Quantum Max Cut on a graph with 6 vertices and 7 edges, with weights

On 6 qubits, hᵢⱼ = (1 − SWAPᵢⱼ)/2 projects on a singlet. Bound the top eigenvalue λ of Σ w hᵢⱼ over the 7 edges:
w = 3 on 1–2, 3–4, 3–6
w = 1 on 2–3, 3–5, 4–5, 5–6

Bounds are rounded outwards (lower ones down, upper ones up). Percentages come from the printed bounds, and the share of λ that the matching achieves is rounded down.

Any state's score bounds λ from below. A maximum cut, {1,3,5} | {2,4,6}, misses 3–5, and scores 12/2 as a product state. Singlets on the matching 1–2, 3–6, 4–5 leave 1/4 on the other edges, and score 7 + 6/4 = 8.5.

From above, a star of d edges has Σh ≤ (d+1)/2, so the positive parts of 2⟨h⟩ − 1 form a fractional matching. Its dual, yᵢ + yⱼ ≥ w with y = 3 on {2}, 2 on {3} and 1 on {4,6} (0 elsewhere), gives λ ≤ (13 + 7)/2 = 10.

Squares of Hermitian operators are nonnegative, and expand by h² = h and {hᵢⱼ, hᵢₖ} = (hᵢⱼ + hᵢₖ − hⱼₖ)/2. Images are under (4 6).
  (9 − 8h₁₂ − 2h₂₃)² = 81 − 72h₁₂ − 24h₂₃ − 8h₁₃, weight 1
  (3 − 2(h₃₄ + h₃₆))² = 9 − 6(h₃₄ + h₃₆) − 2h₄₆, weight 8
  (3 − 2(h₃₄ + h₃₅ + h₄₅))² = 9 − 6(h₃₄ + h₃₅ + h₄₅), weight 4, 2 images
The weighted sum is ≥ 0, with constant 81 + 8×9 + 2×4×9 = 225. Dropping non-edges, each coefficient of −h should reach 24w:
  1–2: 72
  2–3: 24
  3–4, 3–6: 8×6 + 4×6 = 72
  3–5: 2×4×6 = 48
  4–5, 5–6: 4×6 = 24
So λ ≤ 225/24 = 9.375.

Diagonalization certifies 9.28122 ≤ λ ≤ 9.28123. Measured from the lower end, the stars are 7.7% off and these squares 1.0%. At level k of a hierarchy, a semidefinite program finds the best sum of squares of degree-k polynomials in Paulis or swaps:
  Pauli level 1 (11 moments): λ ≤ 11.5001, 24% off
  swap level 1 (38 moments): λ ≤ 9.28136, 0.0015% off
  Pauli level 2 (38 moments): λ ≤ 9.28123, <0.001% off
  swap level 2 (47 moments, 0.1 s): λ ≤ 9.28123, <0.001% off

Total spin 3 scores 0. For each lower total spin S, the top eigenvalue, and its bound from swap level 1 with ⟨hS²⟩ = S(S+1)⟨h⟩ imposed:
  S = 2, irrep [5,1], dimension 6 − 1 = 5: x/2 ≈ 5.409, where x⁴ − 22x³ + 154x² − 374x + 180 = 0; bound 5.410
  S = 1, irrep [4,2], dimension 15 − 6 = 9: 8.282; bound 8.285
  S = 0, irrep [3,3], dimension 20 − 15 = 5: x/2 ≈ 9.281, where x³ − 34x² + 340x − 992 = 0; bound 9.282
Only S = 0 has a bound reaching λ.

By the printed squares alone, the matching achieves 8.5/9.375 ≥ 90.6% of λ.